The monomer–dimer gas on a three-dimensional net with coordination 4 and 5

The infinite net has sites A, B, C and D in each cell (r₁,r₂,r₃). The bonds are A–C, A–C(0,0,−1), A–D(1,0,0), A–D(1,1,−1), B–C, B–C(0,−1,0), B–D, B–D(0,−1,0), B–D(0,0,−1) and their translates, where a bare letter means cell 0. Dimers cover bonds, no two sharing a site, with activity z = 2. Bound the pressure p = lim (ln Z)/N per site.

Bounds are rounded outwards (lower ones down, upper ones up). Gaps and percentages come from the printed numbers.

By Heilmann–Lieb the matching polynomial's roots are real, with squares x ≤ 4(5 − 1) = 16. So p is the mean of g(x) = ½ ln(1 + 2x), whose derivatives alternate in sign. By Godsil, ⟨xᵏ⟩ counts closed walks of length 2k on the tree of self-avoiding paths.

From A or C, the paths of 1, 2, … steps number 4, 14, 52, 184, 634, and the closed walks of 2, 4, … steps 4, 4² + 2×3 + 2×4 = 30, 4³ + 2×4×14 + 2×3² + 2×4² + 52 = 278, then 2874 and 31730.
From B or D, the paths of 1, 2, … steps number 5, 18, 62, 212, 744, and the closed walks of 2, 4, … steps 5, 5² + 2×3 + 3×4 = 43, 5³ + 2×5×18 + 2×3² + 3×4² + 62 = 433, then 4711 and 53709.
With two rings of 4 bonds per cell, the mean first departs from that on the tree of all non-reversing paths at k = 4: 7593/2 − 8×2/4 = 7585/2.

For k = 0, 1, …, the moments mₖ = ⟨xᵏ⟩ begin 1, 9/2, 73/2, 711/2, 7585/2, 85439/2, 997717/2, 11952999/2. The means of (16 − x)xᵏ begin 23/2, 71/2, 457/2, 3791/2, 35921/2, 369307/2.

A Gauss, Radau or Lobatto rule replaces the spectrum by a few weighted nodes with the same moments up to order K, fixing none, one or both ends of x's range as nodes. The others are the roots of a polynomial that is orthogonal under the weight which vanishes at those ends. The rule integrates a Hermite interpolant of g, whose remainder has one sign, so rules with a node at 0 give lower bounds and the others upper bounds.
K = 1: Lobatto gives (23/32) g(0) + (9/32) g(16), so p ≥ 0.491.
   Gauss gives g(9/2), so p ≤ 1.152.
K = 2: Radau gives (65/146) g(0) + (81/146) g(73/9), so p ≥ 0.789.
   Radau gives (529/594) g(71/23) + (65/594) g(16) ≈ 0.8774 + 0.1913, so p ≤ 1.069.
K = 3: Lobatto gives 0.3740 g(0) + 0.5767 g(457/71) + 0.04925 g(16) ≈ 0 + 0.758 + 0.086, so p ≥ 0.844.
   Gauss, from the roots of 13x² − 153x + 214, gives 0.66243 g(1.6223) + 0.33757 g(10.147) ≈ 0.47882 + 0.51622, so p ≤ 0.996.
K = 4: Radau, from the roots of 535x² − 8181x + 24092, gives 0.2825 g(0) + 0.4933 g(3.982) + 0.2242 g(11.31) ≈ 0 + 0.541 + 0.354, so p ≥ 0.895.
   Radau, from the roots of 2735x² − 27373x + 30156, gives 0.5899 g(1.260) + 0.3868 g(8.748) + 0.02328 g(16) ≈ 0.3712 + 0.5643 + 0.0407, so p ≤ 0.977.
K = 5: Lobatto, from the roots of 7539x² − 102238x + 255527, gives 0.2524 g(0) + 0.46496 g(3.3046) + 0.2715 g(10.26) + 0.01118 g(16) ≈ 0 + 0.4718 + 0.4166 + 0.0195, so p ≥ 0.907.
   Gauss, from the roots of 6805x³ − 127945x² + 587558x − 393196, gives 0.4717 g(0.8039) + 0.36905 g(5.9813) + 0.15923 g(12.016) ≈ 0.2261 + 0.4728 + 0.2564, so p ≤ 0.956.
K = 6: Radau, from the roots of 196598x³ − 4384989x² + 27504913x − 42369700, gives 0.2067 g(0) + 0.39385 g(2.292) + 0.28066 g(7.540) + 0.11877 g(12.473) ≈ 0 + 0.3387 + 0.3898 + 0.1934, so p ≥ 0.921.
   Radau, from the roots of 2063546x³ − 35277627x² + 142937559x − 80417132, gives 0.4311 g(0.6686) + 0.36468 g(5.1841) + 0.1988 g(11.24) + 0.005381 g(16) ≈ 0.1830 + 0.4432 + 0.3137 + 0.0094, so p ≤ 0.950.

Gaps are relative to the last row's midpoint, p ≈ 0.935, and some odd K are skipped.
K | p ≥ | p ≤ | gap/p
6 | 0.921 | 0.950 | 3.1%
7 | 0.925 | 0.943 | 1.9%
8 | 0.930 | 0.941 | 1.2%
10 | 0.9330 | 0.9371 | 0.44%
12 | 0.9342 | 0.9358 | 0.17%
14 | 0.93464 | 0.93530 | 0.071%
These rules and 14 exact moments took 4 s. The Mayer series begins 9/2 − 73/2 + 474 − 7585 ≈ −7143, with growing terms. At K = 8, knowing only x ≤ 32 gives p ≤ 0.942, and having no ceiling p ≤ 0.943, which multiply the gap by 1.1 and 1.2.

The covered share of the sites is ρ = ⟨zx/(1 + zx)⟩. Its derivatives in x alternate too, and the rules without the top node are Padé approximants. These are the first few.
ρ ≤ 9z/(2 + 9z) = 0.9000
ρ ≥ 81z/(18 + 146z) ≥ 0.5225
ρ ≤ (117z + 428z²)/(26 + 306z + 428z²) ≤ 0.8281
ρ ≥ (4815z + 34574z²)/(1070 + 16362z + 48184z²) ≥ 0.6530
ρ ≤ (61245z + 654740z² + 786392z³)/(13610 + 255890z + 1175116z² + 786392z³) ≤ 0.7843
K = 14 gives 0.7363 ≤ ρ ≤ 0.7401. The Bethe approximation, which ignores rings, gives p ≈ 0.93422, and that lies 0.045% of p below the lower bound.